Weighted clusters for the spin-1/2 ring-exchange model on the J₁–J₂ body-centred cubic lattice, J = (1, 0.3), K = 0.05

Spins 1/2 sit on the infinite J₁–J₂ body-centred cubic lattice. Its 3D cell has one site (A), and A(1,0,0) is A shifted by (1,0,0) cells. Each cell's seven bonds form two symmetry classes:
class 1, J₁ = 1: A–A(1,0,0), A–A(0,1,0), A–A(0,0,1), A–A(1,1,1) (first neighbours, making a connected net)
class 2, J₂ = 0.3: A–A(1,1,0), A–A(1,0,1), A–A(0,1,1) (second neighbours, making separate nets)
H = Σ J Sᵢ·Sⱼ + K Σ R counts each bond once, with K = 0.05 and ħ = 1. Each cell has a term R on the rings A–A(0,0,1)–A(0,1,1)–A(1,1,1), A–A(0,0,1)–A(1,0,1)–A(1,1,1), A–A(0,1,0)–A(0,1,1)–A(1,1,1), A–A(0,1,0)–A(1,1,0)–A(1,1,1), A–A(1,0,0)–A(1,0,1)–A(1,1,1) and A–A(1,0,0)–A(1,1,0)–A(1,1,1). It is the cyclic permutation of the four spins plus its inverse. Bound the ground-state energy per site, e.

Bounds are rounded outwards (lower ones down, upper ones up), and a tiny safety margin can shift even round values. Gaps and percentages come from the printed numbers.

Let c₁, c₂ be the means of ⟨S·S⟩ over each class and r that of ⟨R⟩ over the rings. Then e = 4c₁ + 0.9 c₂ + 0.3 r. One bond has S·S = −3/4, 1/4 at total spin 0, 1, with levels −0.75, 0.25 in class 1; −0.225, 0.075 in class 2. R lies between −2 and 2. Term by term, e ≥ −4 × 0.75 − 3 × 0.225 − 6 × 0.1 = −4.2750.

Any state bounds e from above. These repeat a unit along the given cell vectors, perhaps with commuting or disjoint gates on top, so that interval arithmetic can evaluate them on the infinite lattice.
optimized unit | repeated by | e ≤
two unentangled spins | (1,1,0) (1,0,1) (0,1,1) | −0.775 + 10⁻⁶
one 16-site cluster | (2,2,0) (2,0,2) (0,2,2) | −0.8532
one 16-site cluster joined by four 4-site gates | (2,2,0) (2,0,2) (0,2,2) | −0.8916

For Anderson's cluster bound, spread one cell's total couplings, 4 for c₁, 0.9 for c₂ and 0.3 for r, over the matching terms in a cluster, to make an operator W. Averaged over its symmetry copies, ⟨W⟩ = e in the ground state, so e ≥ λ for its lowest eigenvalue λ. The weights can be tuned, and other terms added with weights that cancel over equivalent places, since neither changes that average. These are six of 42 clusters tried with tuned weights, each the best trade-off of bound and simplicity in its size range, except IV, picked as a weaker contrast:
I, a class-2 square with two of its 34 neighbours: A, A(1,1,0), A(1,0,−1), A(0,−1,−1), A(1,0,0), A(0,0,−1)
II, a triangle with five of its 25 neighbours: A, A(1,0,0), A(0,0,−1), A(1,0,−1), A(1,1,0), A(0,−1,−1), A(1,0,1), A(−1,0,−1)
III, a class-2 square with six of its 34 neighbours and one further site: A, A(1,1,0), A(1,0,−1), A(0,−1,−1), A(0,0,−1), A(1,0,0), A(−1,0,−2), A(−1,0,−1), A(0,1,−1), A(0,0,−2), A(−1,−1,−2)
IV, a class-2 bond with ten of its 22 neighbours: A, A(1,1,0), A(−1,−1,0), A(2,2,0), A(−1,0,0), A(0,−1,0), A(0,0,1), A(2,1,0), A(1,2,0), A(1,1,−1), A(−1,−1,−1), A(2,2,1)
V, a class-2 square with nine of its 34 neighbours: A, A(1,1,0), A(1,0,−1), A(0,−1,−1), A(0,0,−1), A(0,1,0), A(1,1,−1), A(−1,−1,−1), A(0,−1,−2), A(−1,0,−1), A(0,1,−1), A(0,0,−2), A(−1,−1,−2)
VI, A with its 14 neighbours: A, A(1,1,0), A(−1,−1,0), A(1,0,1), A(−1,0,−1), A(0,1,1), A(0,−1,−1), A(1,0,0), A(−1,0,0), A(0,1,0), A(0,−1,0), A(0,0,1), A(0,0,−1), A(1,1,1), A(−1,−1,−1)

The table has certified lower bounds on e, with the number of free weights in brackets. The gap is from a row's best bound to the best trial state's energy, relative to 0.9666, that state's depth below the infinite-temperature energy 0.075.
cluster | sites | bonds by class | equal weights | tuned weights | added pair terms | added four-site terms | gap | seconds
I | 6 | 8+5 | −1.2270 | −1.2042 (1) | none free | none free | 32% | 0.1
II | 8 | 10+7 | −1.1892 | −1.1432 (7) | −1.1350 (9) | −1.1166 (26) | 23% | 0.4
III | 11 | 16+14 | −1.1109 | −1.0240 (3) | −1.0216 (4) | −1.0141 (27) | 13% | 2
IV | 12 | 16+11 | −1.2545 | −1.1806 (3) | −1.1790 (4) | −1.1786 (6) | 30% | 1
V | 13 | 24+16 | −1.1327 | −1.0135 (4) | −1.0130 (6) | −1.0098 (67) | 12% | 29
VI | 15 | 32+18 | −1.1369 | −1.0097 (2) | −1.0097 (3) | not run | 12% | 7
On VI, tuned weights close 52% of the gap from −1.1369 and added pair terms none. The 11 sites of III beat the 12 of IV by 0.1645.

Number the sites of V from 1 to 13. Each row's terms share its weight evenly.
for | terms | equal weight | mean in a ground state of that W | tuned weight
c₁ | 1–5, 2–5, 3–5, 4–5, 5–10, 5–11, 5–12, 5–13 | 4/3 | −0.281 | 3.587
c₁ | 1–6, 1–8, 2–6, 2–7, 3–7, 3–9, 4–8, 4–9, 6–10, 6–11, 7–11, 7–12, 8–10, 8–13, 9–12, 9–13 | 8/3 | −0.358 | 0.413
c₂ | 1–2, 1–4, 2–3, 3–4, 10–11, 10–13, 11–12, 12–13 | 0.45 | 0.206 | 0.527
c₂ | 1–10, 2–11, 3–12, 4–13 | 0.225 | 0.236 | 0.444
c₂ | 5–6, 5–7, 5–8, 5–9 | 0.225 | 0.203 | −0.071
r | 5–1–6–2, 5–3–7–2, 8–4–5–1, 9–4–5–3, 10–5–11–6, 12–5–11–7, 13–8–10–5, 13–9–12–5 | 0.15 | 0.038 | 0.132
r | 5–11–6–2, 5–11–7–2, 8–10–5–1, 9–12–5–3, 10–5–1–6, 12–5–3–7, 13–8–4–5, 13–9–4–5 | 0.15 | −0.004 | 0.168
Equal weights let c₁ be −0.358 on 1–6 but −0.281 on the equivalent 1–5. Tuning gives these two terms the weights 0.026 and 0.45, and both means become −0.308 in a mixture of the tuned W's lowest states. For total Sᶻ = 1/2, 3/2, 5/2, 7/2, 9/2, W's lowest levels are −1.0134, −1.0134, −1.0134, −1.0134, −0.9623, and no other sector goes below the least of them. With these rounded weights, interval Cholesky factorization proves W ≥ −1.0135, so e ≥ −1.0135.

That optimum still tells apart operators that the lattice makes equivalent. Added terms equalize the set below.
added terms | mean beforehand | weight
S·S on 1–3, 2–4, 10–12, 11–13 | 0.247 | −0.276
S·S on 1–11, 1–13, 2–10, 2–12, 3–11, 3–13, 4–10, 4–12 | 0.249 | 0.372
S·S on 6–7, 6–8, 7–9, 8–9 | 0.246 | −0.096
The seven earlier weights are now 3.579, 0.421, 0.474, 0.505, −0.079, 0.133, 0.167. With this rounding, W ≥ −1.0131, so e ≥ −1.0131, a gain of 0.0004. The table's −1.0130 comes from a separate certificate, with the weights tuned to seven decimals.

The best lower bound is the table's entry for VI with tuned weights, whose certificate isn't printed. So −1.0097 ≤ e ≤ −0.8916, which is 0.1166 to 0.2347 below the unentangled state's −0.775.
uncertified mean | optimum of cluster VI | best trial state | difference × coefficient in e
c₁ | −0.3099 | −0.2754 | 0.1380
c₂ | 0.2464 | 0.2251 | −0.0192
r | 0.0270 | 0.0249 | −0.0006
The last column adds up to 0.1182, which differs from cluster VI's gap of 0.1181 owing to rounding.

Retuning cluster V, without added terms, at other values of K gives these bounds, beside its uncertified means:
K | e ≥ | c₁ | c₂ | r
−0.55 | −5.3751 | 0.25 | 0.25 | 2.00
−0.35 | −2.9751 | 0.25 | 0.25 | 2.00
−0.15 | −1.1721 | −0.28 | 0.20 | 0.25
0.25 | −1.7739 | −0.05 | −0.28 | −0.88
0.45 | −2.8368 | −0.04 | −0.30 | −0.89
0.85 | −4.9751 | −0.04 | −0.30 | −0.89
Used as a trial state at another K, the original ground state has energy e + (6r)(K − 0.05), which can't be below that row's bound. Since e ≤ −0.8916, K = 0.25 gives r ≥ (−1.7739 + 0.8916)/1.2 ≥ −0.736 and K = −0.15 gives r ≤ (−1.1721 + 0.8916)/(−1.2) ≤ 0.234.